Certifying the spin gap of a seven-site cluster with 10 bonds in the Hubbard model

The seven sites have one orbital each, and the 10 bonds are 1–2–…–7, 1–5, 2–5, 3–5 and 5–7. The Hamiltonian is H = −Σ tᵢⱼhᵢⱼ + U Σ nᵢ↑nᵢ↓, where hᵢⱼ = Σσ (c†ᵢσ cⱼσ + h.c.) hops along a bond. The hopping tᵢⱼ is −0.5 on 1–5 and 4–5, and −1 on the other bonds, with U = 3.

For five electrons in this finite lattice model, E(S) is the lowest energy with total spin S. Which spin lies lowest, and by how much?

Bounds are rounded outwards (lower ones down, upper ones up). Gaps and percentages come from the rounded numbers.

The one-electron levels are −1.618, −1.575, −1, −0.607, 0.618, 1.250 and 2.931, so five free electrons leave an open shell, with one in the orbital at −1. Site by site, the frontier orbital is (0, 0, 0, 0, 0, 0.71, −0.71) at −1.

S | multiplets | free electrons | E(S) ≤ (numerical eigenvector)
1/2 | 490 | −7.39 | −5.432
3/2 | 224 | −6.42 | −5.280
5/2 | 21 | −4.18 | −4.181

The trial states suggest Δ = E(3/2) − E(1/2) ≈ 0.152, but a positive lower bound on Δ needs a lower bound on E(3/2) above −5.432. We minimize ⟨H⟩ over moments for which ⟨A†B⟩ is a positive semidefinite matrix, and verify the dual solution in interval arithmetic. The sector enters as ⟨A†Z⟩ = 0 for Z = Σnᵢ − 5 and the total Sᶻ − S and S⁺, which annihilate a multiplet's top state. Operators that lead to an impossible sector are set to annihilate the state. Moments are averaged over the four permutations of the sites that preserve H. Rung 0 draws A and B from 1, cᵢσ, nᵢ, nᵢ↑nᵢ↓, cᵢ↑cᵢ↓ and the spins Sᵢ, and each later rung adds a family, all together with adjoints, spin-rotated images and i ↔ j.

rung | added | moments | seconds | E(1/2) ≥ | E(3/2) ≥ | Δ ≥ | Δ ≤
0 | – | 133 and 133 | 0.09 | −7.237 | −6.418 | −0.986 | 1.957
1 | nᵢ↓cᵢ↑ on the 7 sites | 187 and 187 | 0.1 | −6.176 | −5.606 | −0.174 | 0.896
2 | Sᶻᵢcⱼ↑ + S⁻ᵢcⱼ↓ on the 10 bonds | 469 and 469 | 0.4 | −5.644 | −5.386 | 0.046 | 0.364
3 | Sᶻᵢcₖ↑ + S⁻ᵢcₖ↓ on the 11 pairs i, k two bonds apart | 901 and 901 | 2.1 | −5.565 | −5.353 | 0.079 | 0.285
4 | nᵢcⱼ↑ on the 10 bonds | 1361 and 1361 | 7.4 | −5.499 | −5.306 | 0.126 | 0.219
5 | c†c and cc on all 21 pairs (the D, Q and G conditions) | 1670 and 1670 | 13 | −5.475 | −5.281 | 0.151 | 0.195
6 | c†ⱼ↓cᵢ↑cᵢ↓ on the 10 bonds | 2187 and 2187 | 18 | −5.459 | −5.281 | 0.151 | 0.179

Rung 2 is the first to prove Δ > 0, and the last bracket is 18% as wide as the expected gap. For the other spins, a certified diagonalization gives E(5/2) ≥ −4.182. So the ground state is a doublet, and these bounds put every other spin at least 0.151 higher. Here the sectors are small enough for verified Cholesky factorizations of H − E. With the numerical eigenvectors they give −5.4323 ≤ E(1/2) ≤ −5.4322 and −5.2804 ≤ E(3/2) ≤ −5.2803, so 0.1518 ≤ Δ ≤ 0.1520. The differences of each rung's two lower bounds, 0.570, 0.258, 0.212, 0.193, 0.194 and 0.178 from rung 1 on, are only estimates. At rung 6, a rotation-invariant mixture with only ⟨S²⟩ ≥ 15/4 has 968 moments and gives E(3/2) ≥ −5.342, a loss of 0.061. Keeping Sᶻ = 3/2 but dropping the condition on S⁺ gives −5.281, with no loss at these digits.

Some uncertified moments at rung 6, beside the symmetry-averaged trial states', are:

moment | S = 1/2, optimum | S = 1/2, trial | S = 3/2, optimum | S = 3/2, trial
⟨Sᶻ₁⟩ | −0.028 | −0.022 | 0.229 | 0.229
⟨Sᶻ₂⟩ | 0.010 | 0.002 | 0.051 | 0.051
⟨Sᶻ₅⟩ | 0.018 | −0.015 | 0.326 | 0.326
⟨Sᶻ₆⟩ | 0.259 | 0.277 | 0.307 | 0.306
⟨h₁₂⟩ | −0.744 | −0.716 | −1.130 | −1.131
⟨h₁₅⟩ | −0.676 | −0.689 | −0.186 | −0.185
⟨h₂₃⟩ | −0.905 | −0.890 | −0.974 | −0.975
⟨h₂₅⟩ | −0.539 | −0.585 | −0.351 | −0.351
⟨h₅₆⟩ | −0.864 | −0.910 | −0.549 | −0.548
⟨h₆₇⟩ | −0.533 | −0.504 | −0.772 | −0.772
electrons per orbital at −1.618 | 1.758 | 1.772 | 1.853 | 1.855
electrons per orbital at −1.575 | 1.620 | 1.710 | 1.009 | 1.008
electrons per orbital at −1.000 | 0.999 | 1.000 | 1.000 | 1.000
electrons per orbital at −0.607 | 0.436 | 0.330 | 0.966 | 0.966
electrons per orbital at 0.618 | 0.084 | 0.086 | 0.111 | 0.111

For other values of U the first rungs give these lower bounds on Δ.

U | E(1/2) ≤ | E(3/2) ≤ | difference | rung 1 | rung 2 | rung 3 | rung 4 | rung 5 | rung 6
−8 | −19.718 | −13.140 | 6.578 | 6.155 | 6.259 | 6.314 | 6.450 | 6.574 | 6.575
−2 | −9.668 | −7.793 | 1.875 | 1.739 | 1.790 | 1.814 | 1.860 | 1.873 | 1.874
1 | −6.533 | −5.930 | 0.603 | 0.525 | 0.579 | 0.589 | 0.599 | 0.602 | 0.602
2 | −5.884 | −5.557 | 0.327 | 0.121 | 0.262 | 0.284 | 0.314 | 0.325 | 0.325
4 | −5.153 | −5.074 | 0.079 | −0.357 | −0.063 | −0.022 | 0.039 | 0.076 | 0.076
8 | −4.677 | −4.639 | 0.038 | −0.681 | −0.189 | −0.134 | −0.046 | 0.032 | 0.033
16 | −4.380 | −4.358 | 0.022 | −0.894 | −0.272 | −0.211 | −0.118 | 0.010 | 0.011